BC¹⁰⁺ at a bond length of 1: a lower bound from the local energy, built term by term

An electron moves around two fixed nuclei on the z axis: A, of charge 6, at z = −0.5, and B, of charge 5, at z = 0.5. Its distances are a from A and b from B. E is the ground-state energy. In atomic units, without the constant Coulomb energy between A and B,
  H = −∇²/2 + V, with V = −6/a − 5/b.
A large variational calculation gives E ≈ −23.0700 (computed), and the continuum starts at 0. The task is to prove a lower bound without a basis set.

Use the prolate spheroidal coordinates λ = a + b and μ = a − b, and let p = λ² − μ², so that λ ≥ 1, −1 ≤ μ ≤ 1 and V = 2μ/p − 22λ/p. The lowest state is unique and has no nodes, so it is a function of λ and μ. With Δ = ∇²,
  |∇λ|² = 4(λ² − 1)/p, |∇μ|² = 4(1 − μ²)/p, ∇λ·∇μ = 0, Δλ = 8λ/p, Δμ = −8μ/p.

The local energy of φ = exp(−S) is
  W = Hφ/φ = V + ΔS/2 − |∇S|²/2.
For any state ψ of this form, integration by parts gives ⟨ψ|H − W|ψ⟩ = ∫|∇ψ − ψ∇φ/φ|²/2 ≥ 0, so E ≥ inf W (Barta's inequality). Here S must be finite inside the region. It may have cusps, but no kink across a surface, which would add a delta function to W. W is concave in the coefficients of S, so optimizing them is a convex problem with one constraint for each configuration, and only a few constraints are active. Adding a multiple of f to S changes W at the rate Δf/2 − ∇S·∇f. It can raise the best bound by at most its coefficient times the sum of these rates, weighted by the active constraints' Lagrange multipliers. Limits are for ε → 0⁺. Where W diverges, the constraint is that its leading coefficient is not negative, and the rates are those of that coefficient. The rates use the printed coefficients. Multipliers and optimized values are only computed. The multipliers add up to 1, apart from those where W diverges, and negligible ones are left out. “Proved” means that W ≥ the bound, with its denominators cleared, was verified rigorously for all configurations by Bernstein subdivision. Proved bounds are rounded down, and the gaps and their percentages come from the bounds and E as printed.

Start with S = αλ + βμ, for which
  W = −2α²(λ² − 1)/p − 2β²(1 − μ²)/p + 2(2α − 11)λ/p + 2(1 − 2β)μ/p.
With β = 0.5 and α = 5.5, E ≥ −61 is proved, which leaves a gap of 38 to the computed E.
At the optimum, the active constraints are:
  (1) λ = 1.5, μ = 1 (on the axis, 0.25 from B): W = −2α² + 4.8α − 3.2β − 24.8, multiplier 1
  (2) λ = 1, μ = ε − 1 (at A): εW → 2α + 2β − 12, multiplier 5.1
  (3) λ = 1 + ε, μ = 1 (at B): εW → 2α − 2β − 10, multiplier 3.5
Constraint (1) lies on μ = 1, where
  W = −2α² + 2(1 − 2β)/(λ² − 1) + 2(2α − 11)λ/(λ² − 1).

Each new term comes from a scan of simple ones, with constants sized from the variational wave function. Every candidate in turn is added, with all the coefficients roughly optimized, and one is picked by how much of the gap it closes, with a penalty for a long Δf. The other candidates shown are sampled afterwards, favouring those that gain, but leaving out any that beat it or nearly tie. Pairs of the candidates shown are tried too, though some may be skipped. A pair is kept only if it looks clearly better than those tried that include the term picked and have no tiny coefficient. The search also tries dropping a term that it added earlier, or changing any constant in it. These tries are reported only when they are adopted.

Round 1. About 45 candidates are tried for a term γf, including these:
  f = μ²/(3 + λ), Δf = (8(1 − 3μ²)/(3 + λ) − 8λμ²/(3 + λ)² + 8μ²(λ² − 1)/(3 + λ)³)/p.
  f = μ⁶, Δf = 24(5μ⁴ − 7μ⁶)/p.
  f = λ/(3 + λ), Δf = (8λ/(3 + λ) + 8(1 − 2λ²)/(3 + λ)² + 8(λ³ − λ)/(3 + λ)³)/p.
  f = μ³, Δf = 24(μ − 2μ³)/p.
  f = ln(0.5 + λ²), Δf = (8(3λ² − 1)/(0.5 + λ²) + 16(λ² − λ⁴)/(0.5 + λ²)²)/p.
  f = ln(3 − μ), Δf = (8μ/(3 − μ) − 4(1 − μ²)/(3 − μ)²)/p.
With all the coefficients optimized again:
  f | rates at (1), (2), (3) | weighted sum | best γ | bound
  μ²/(3 + λ) | −0.53, −1.1, −1.1 | −10 | −5.3 | −25
  μ⁶ | −19, −12, −12 | −120 | −0.47 | −31
  λ/(3 + λ) | −2.7, 0.38, 0.38 | 0.57 | no gain (meaning under about 1% of what is left to gain)
  μ³ | −9.6, 6, −6 | 0 | no gain
  ln(0.5 + λ²) | −20, 2.7, 2.7 | 3.2 | no gain
  ln(3 − μ) | 1.6, −0.5, 1 | 2.6 | 20 | −24
Keep ln(3 − μ), so that S = αλ + βμ + γ ln(3 − μ).
With γ = 20.3, β = 8.07 and α = 3.2, E ≥ −24.19 is proved, which leaves a gap of 1.1.
At the optimum, the active constraints are:
  (1) λ = 1.17, μ = −0.85 (0.16 from A): multiplier 0.93
  (2) λ = 1.17, μ = 0.9 (0.14 from B): multiplier 0.07

Round 2. About 35 candidates are tried for a term δf, including these:
  f = μ²/λ, Δf = 8(1/λ − μ²/λ³ − 3μ²/λ)/p.
  f = ln(0.5 + μ²), Δf = (8(1 − 3μ²)/(0.5 + μ²) + 16(μ⁴ − μ²)/(0.5 + μ²)²)/p.
  f = μ⁶.
  f = ln(5 + λ − μ), Δf = (8(λ + μ)/(5 + λ − μ) + 4(μ² − λ²)/(5 + λ − μ)²)/p.
  f = λ/(1 + λ), Δf = 8/((1 + λ)²(λ² − μ²)).
With all the coefficients optimized again:
  f | rates at (1), (2) | weighted sum | best δ | bound
  μ²/λ | 1.9, −4.0 | 1.5 | 0.11 | −24.00
  ln(0.5 + μ²) | −0.89, −6.1 | −1.3 | −0.74 | −23.43
  μ⁶ | 12, −1.7 | 11 | 0.045 | −23.73
  ln(5 + λ − μ) | −0.11, 0.72 | −0.052 | −0.89 | −24.14
  λ/(1 + λ) | −0.24, −0.27 | −0.24 | −0.67 | −24.00
Keep ln(0.5 + μ²), so that S = αλ + βμ + γ ln(3 − μ) + δ ln(0.5 + μ²).
With δ = −0.74, γ = 11.5, β = 4.81 and α = 3.1, E ≥ −23.45 is proved, which leaves a gap of 0.38.
At the optimum, the active constraints are:
  (1) λ = 1.174, μ = −0.71 (0.23 from A): multiplier 0.773
  (2) λ = 1.17, μ = −1 (on the axis, 0.085 from A): multiplier 0.22
  (3) λ = 1.17, μ = 1 (on the axis, 0.085 from B): multiplier 0.007
Constraint (2) lies on μ = −1, where
  W = −2α² + (12β − 3γ − 16δ − 6)/(3(λ² − 1)) + 2(2α − 11)λ/(λ² − 1).

Round 3. About 35 candidates are tried for a term ηf, including these:
  f = ln(0.5 + λ), Δf = (8λ/(0.5 + λ) − 4(λ² − 1)/(0.5 + λ)²)/p.
  f = ln(λ), Δf = 4(1/λ² + 1)/p.
  f = λ/(1 + λ).
  f = 1/λ, Δf = −8/(λ³p).
The rates are left out, because not all their weighted sums are reliable.
With all the coefficients optimized again:
  f | best η | bound
  ln(0.5 + λ) | −0.39 | −23.281
  ln(λ) | −0.18 | −23.291
  λ/(1 + λ) | −0.70 | −23.285
  1/λ | 0.10 | −23.306
Keep ln(0.5 + λ), so that S = αλ + βμ + γ ln(3 − μ) + δ ln(0.5 + μ²) + η ln(0.5 + λ).
With η = −0.39, δ = −0.74, γ = 11.4, β = 4.771 and α = 3.353, E ≥ −23.3 is proved, which leaves a gap of 0.23.
At the optimum, the active constraints are:
  (1) λ = 1.315, μ = −1 (on the axis, 0.16 from A): multiplier 0.41
  (2) λ = 1, μ = −0.71 (between A and B, 0.15 from A): multiplier 0.33
  (3) λ = 1.3, μ = −0.7 (0.30 from A): multiplier 0.26
  (4) λ = 1, μ = ε − 1 (at A): εW → 2α + 2β − γ/2 − 8δ/3 + 4η/3 − 12, multiplier 0.09
  (5) λ = 1 + ε, μ = 1 (at B): εW → 2α − 2β + γ − 8δ/3 + 4η/3 − 10, multiplier 0.036
Constraint (2) lies on λ = 1, where
  W = 2(6α + 4η − 33)/(3(1 − μ²)) + 2(1 − 2β)μ/(1 − μ²) − 8δμ²/((1 − μ²)(0.5 + μ²)) + 4γμ/((1 − μ²)(3 − μ)) + 4δ/(0.5 + μ²) − 8δμ²/(0.5 + μ²)² − 2γ/(3 − μ)² − 2(β + 2δμ/(0.5 + μ²) − γ/(3 − μ))².

Round 4. Try other constants in the term ln(3 − μ), written as ln(1 + k − μ):
  k = 0.3: −23.931
  k = 1: −23.236
Keep k = 1, so that S = αλ + βμ + γ ln(2 − μ) + δ ln(0.5 + μ²) + η ln(0.5 + λ).
With η = −0.39, δ = −0.56, γ = 5.4, β = 3.966 and α = 3.348, E ≥ −23.244 is proved, which leaves a gap of 0.17.
At the optimum, the active constraints are:
  (1) λ = 1.31, μ = −0.7 (0.31 from A): multiplier 0.604
  (2) λ = 1.33, μ = −1 (on the axis, 0.17 from A): multiplier 0.21
  (3) λ = 1, μ = −0.71 (between A and B, 0.15 from A): multiplier 0.18
  (4) λ = 1, μ = 0.9 (between A and B, 0.050 from B): multiplier 0.006
  (5) λ = 1, μ = ε − 1 (at A): εW → 2α + 2β − 2γ/3 − 8δ/3 + 4η/3 − 12, multiplier 0.68

Round 5. About 25 candidates are tried for a term ζf, including these:
  f = ln(0.2 + λ + μ), Δf = (8(λ − μ)/(0.2 + λ + μ) + 4(μ² − λ²)/(0.2 + λ + μ)²)/p.
  f = 1/λ.
  f = ln(0.2 + μ²), Δf = (8(1 − 3μ²)/(0.2 + μ²) + 16(μ⁴ − μ²)/(0.2 + μ²)²)/p.
  f = μ²/(0.5 + λ), Δf = (8(1 − 3μ²)/(0.5 + λ) − 8λμ²/(0.5 + λ)² + 8μ²(λ² − 1)/(0.5 + λ)³)/p.
  f = μ²/λ.
  f = μ²/(0.2 + μ²), Δf = (8(1 − 3μ²)/(0.2 + μ²) + 8(7μ⁴ − 5μ²)/(0.2 + μ²)² + 32(μ⁴ − μ⁶)/(0.2 + μ²)³)/p.
With all the coefficients optimized again:
  f | rates at (1), (2), (3), (4), (5) | weighted sum | best ζ | bound
  ln(0.2 + λ + μ) | −9.7, −7.9, −2.8, 3.8, 20 | 5.6 | no gain
  1/λ | 2.8, 4.9, −8.1, −21, −2 | −0.22 | −0.021 | −23.232
  ln(0.2 + μ²) | 3.7, −8.7, 8.3, −24, −3.3 | −0.49 | −0.14 | −23.183
  μ²/(0.5 + λ) | 3.4, −3.4, 5.9, −19, −3.6 | −0.16 | no gain
  μ²/λ | 5.1, −2.9, 7.5, −35, −6 | −0.47 | no gain
  μ²/(0.2 + μ²) | 0.069, −1.4, 0.048, −6.0, −0.56 | −0.66 | −0.099 | −23.172
Keep μ²/(0.2 + μ²), so that S = αλ + βμ + γ ln(2 − μ) + δ ln(0.5 + μ²) + η ln(0.5 + λ) + ζμ²/(0.2 + μ²).
With ζ = −0.099, η = −0.39, δ = −0.51, γ = 5.6, β = 4.078 and α = 3.342, E ≥ −23.174 is proved, which leaves a gap of 0.10.

In all, S = 3.342λ + 4.078μ + 5.6 ln(2 − μ) − 0.51 ln(0.5 + μ²) − 0.39 ln(0.5 + λ) − 0.099μ²/(0.2 + μ²)
gives E ≥ −23.174. The gap is 0.27% of the first one, and 0.45% of the binding energy. Optimized, all the terms give −23.172, and leaving out one that was added earlier would give:
  without ln(2 − μ): −24.65
  without ln(0.5 + μ²): −23.91
  without ln(0.5 + λ): −23.32